A rotating quantum dot: 6 electrons (4 up, 2 down) with angular momentum 8 at coupling 1/4

In the 2D continuum and in oscillator units, 6 electrons (4 up, 2 down) have H = Σ (pᵢ² + rᵢ²)/2 + Σ 1/(4rᵢⱼ), with 15 pairs. Bound the lowest energy E with total angular momentum 8.

Final and intermediate bounds are rounded outwards (lower ones down, upper ones up), with their coefficients rounded in the safe direction. Gaps come from the printed bounds.

1. No repulsion. Angular momentum 8 takes at least 8 quanta, so E ≥ 8 + 6 = 14.

2. A tangent. 1/r is convex in r², so 1/r ≥ 3/(2d) − r²/(2d³) for any d > 0, which leaves a solvable oscillator. The sum of rᵢⱼ² is the particle number times the sum of squared distances from the centre of mass, so only the relative modes soften, to a frequency Ω. Here Ω² = 1 − 1.5/d³ and the constant is 5.625/d. The 8 quanta cost 1 each in the centre of mass and Ω < 1 otherwise, so with zero-point motion the oscillators give at least 1 + 13Ω. At and near the optimized d:
d = 2.1: Ω = √(1 − 1.5/2.1³) ≥ 0.9154 and E ≥ 1 + 13·0.9154 + 5.625/2.1 ≥ 15.578
d = 2.4: Ω = √(1 − 1.5/2.4³) ≥ 0.9441 and E ≥ 1 + 13·0.9441 + 5.625/2.4 ≥ 15.617
d = 2.9: Ω = √(1 − 1.5/2.9³) ≥ 0.9687 and E ≥ 1 + 13·0.9687 + 5.625/2.9 ≥ 15.532

3. The hyperradius. With ρ² = Σ rᵢⱼ²/6, convexity bounds the repulsion by g/ρ, where g = (1/4)·15^(3/2)/√6 ≥ 5.9292. States with exactly 8 quanta have densities ρʲexp(−ρ²) with j ≤ 25, so ⟨ρ⟩ ≤ Γ(27/2)/Γ(13) ≤ 3.5711, and the others lie at least 2 higher. By Bazley's projection, E ≥ 14 + min(5.9292/3.5711, 2) ≥ 15.660.

4. A determinant. Fill the unit oscillator's orbitals, labelled by right and left circular quanta: (0,0) (1,0) (2,0) (3,0) for spin up; (0,0) (2,0) for spin down. The pair distribution follows from the form factors ⟨a|e^(ik·r)|b⟩, quoted without e^(−x/2), where x = k²/2. Each mode contributes the Laguerre polynomial Lₙ(y) on the diagonal, and the squared modulus (m!/n!)y^(n−m)[Lₘ^(n−m)(y)]² between m < n quanta, with y = x/2. The squared form factors between different orbitals are x/2 for (0,0)(1,0); x²/8 for (0,0)(2,0); x³/48 for (0,0)(3,0); x − x²/2 + x³/16 for (1,0)(2,0); 3x²/8 − x³/8 + x⁴/96 for (1,0)(3,0); 3x/2 − 3x²/2 + x³/2 − x⁴/16 + x⁵/384 for (2,0)(3,0).
The diagonal form factors sum to 6 − 4x + 5x²/8 − x³/48, whose square is 36 − 48x + 47x²/2 − 21x³/4 + 107x⁴/192 − 5x⁵/192 + x⁶/2304.
Exchange removes the sum of all squared moduli, 4 + 3x²/2 − x³/2 + 11x⁴/96 − x⁵/96 + x⁶/2304 (spin up) and 2 − 2x + 3x²/2 − x³/4 + x⁴/64 (spin down).
Halving the rest, Σ⟨e^(ik·rᵢⱼ)⟩ = (15 − 23x + 41x²/4 − 9x³/4 + 41x⁴/192 − x⁵/128)e^(−x). By Fourier transformation, xʲe^(−x) adds to ⟨rˢ⟩ the Gaussian's value times (−s/2)(1 − s/2)…(j − 1 − s/2).
In Σ⟨1/rᵢⱼ⟩ the powers of x count as 1, 1/2, 3/4, 15/8, … times √(π/2), which gives (15 − 23/2 + 123/16 − 135/32 + 1435/1024 − 945/4096)·√(π/2) ≤ 10.202.
Its centre of mass isn't in the ground state, so the determinant is kept whole, with the oscillator energy 14, half of it kinetic.

5. The upper bound. Stretching that state by t gives ⟨H⟩ ≤ 7/t² + 7t² + 2.5505/t. At t = 1.04, E ≤ 16.496.

Result: 15.660 ≤ E ≤ 16.496. Relative to the trial energy's rise above step 1, 2.496, the gaps are 35.2% (tangent) and 33.5% (hyperradius).

The single tangent and the same determinant at other couplings, with gaps relative to the upper bound's rise above 14:
Coupling 0.05: 14.3278 ≤ 1 + 13·√(1 − 0.3/2.3³) + 1.125/2.3 ≤ E ≤ 7(1.01² + 1/1.01²) + 0.5101/1.01 ≤ 14.5079, a gap of 35.5%
Coupling 0.15: 14.9773 ≤ 1 + 13·√(1 − 0.9/2.3³) + 3.375/2.3 ≤ E ≤ 7(1.03² + 1/1.03²) + 1.5303/1.03 ≤ 15.5102, a gap of 35.3%
Coupling 0.375: 16.4107 ≤ 1 + 13·√(1 − 2.25/2.4³) + 8.4375/2.4 ≤ E ≤ 7(1.07² + 1/1.07²) + 3.82575/1.07 ≤ 17.7039, a gap of 34.9%
Coupling 0.625: 17.960 ≤ 1 + 13·√(1 − 3.75/2.45³) + 14.0625/2.45 ≤ E ≤ 7(1.11² + 1/1.11²) + 6.37625/1.11 ≤ 20.051, a gap of 34.6%
Coupling 1.25: 21.660 ≤ 1 + 13·√(1 − 7.5/2.6³) + 28.125/2.6 ≤ E ≤ 7(1.2² + 1/1.2²) + 12.7525/1.2 ≤ 25.569, a gap of 33.8%

Second case. 6 electrons (3 up, 3 down) have H = Σ (pᵢ² + rᵢ²)/2 + Σ 1/(4rᵢⱼ), with 15 pairs.

1. No repulsion. As in the last case.

2. A tangent. As in the last case.

3. The hyperradius. As in the last case.

4. A determinant. Fill the unit oscillator's orbitals, labelled by right and left circular quanta: (0,0) (1,0) (2,0) for spin up; (0,0) (2,0) (3,0) for spin down. The squared form factors between different orbitals are x/2 for (0,0)(1,0); x²/8 for (0,0)(2,0); x − x²/2 + x³/16 for (1,0)(2,0); x³/48 for (0,0)(3,0); 3x/2 − 3x²/2 + x³/2 − x⁴/16 + x⁵/384 for (2,0)(3,0).
The diagonal form factors sum to 6 − 4x + 5x²/8 − x³/48, whose square is 36 − 48x + 47x²/2 − 21x³/4 + 107x⁴/192 − 5x⁵/192 + x⁶/2304.
Exchange removes the sum of all squared moduli, 3 + 3x²/4 − x³/8 + x⁴/64 (spin up) and 3 − 2x + 3x²/2 − 3x³/8 + 3x⁴/32 − x⁵/96 + x⁶/2304 (spin down).
Halving the rest, Σ⟨e^(ik·rᵢⱼ)⟩ = (15 − 23x + 85x²/8 − 19x³/8 + 43x⁴/192 − x⁵/128)e^(−x).
In Σ⟨1/rᵢⱼ⟩ the powers of x count as 1, 1/2, 3/4, 15/8, … times √(π/2), which gives (15 − 23/2 + 255/32 − 285/64 + 1505/1024 − 945/4096)·√(π/2) ≤ 10.346.
Its centre of mass isn't in the ground state, so the determinant is kept whole, with the oscillator energy 14, half of it kinetic.

5. The upper bound. Stretching that state by t gives ⟨H⟩ ≤ 7/t² + 7t² + 2.5865/t. At t = 1.05, E ≤ 16.531.

Result: 15.660 ≤ E ≤ 16.531. Relative to the trial energy's rise above step 1, 2.531, the gaps are 36.1% (tangent) and 34.4% (hyperradius).

The single tangent and the same determinant at other couplings, with gaps relative to the upper bound's rise above 14:
Coupling 0.05: 14.3278 ≤ 1 + 13·√(1 − 0.3/2.3³) + 1.125/2.3 ≤ E ≤ 7(1.01² + 1/1.01²) + 0.5173/1.01 ≤ 14.5150, a gap of 36.3%
Coupling 0.15: 14.9773 ≤ 1 + 13·√(1 − 0.9/2.3³) + 3.375/2.3 ≤ E ≤ 7(1.03² + 1/1.03²) + 1.5519/1.03 ≤ 15.5312, a gap of 36.2%
Coupling 0.375: 16.4107 ≤ 1 + 13·√(1 − 2.25/2.4³) + 8.4375/2.4 ≤ E ≤ 7(1.07² + 1/1.07²) + 3.87975/1.07 ≤ 17.7544, a gap of 35.8%
Coupling 0.625: 17.960 ≤ 1 + 13·√(1 − 3.75/2.45³) + 14.0625/2.45 ≤ E ≤ 7(1.11² + 1/1.11²) + 6.46625/1.11 ≤ 20.132, a gap of 35.4%
Coupling 1.25: 21.660 ≤ 1 + 13·√(1 − 7.5/2.6³) + 28.125/2.6 ≤ E ≤ 7(1.2² + 1/1.2²) + 12.9325/1.2 ≤ 25.719, a gap of 34.6%

Those upper bounds use this case's own determinant. H doesn't involve spin, so every level of the more polarized first case also occurs here, and its upper bounds carry over. At coupling 1/4 that improves 16.531 to E ≤ 16.496.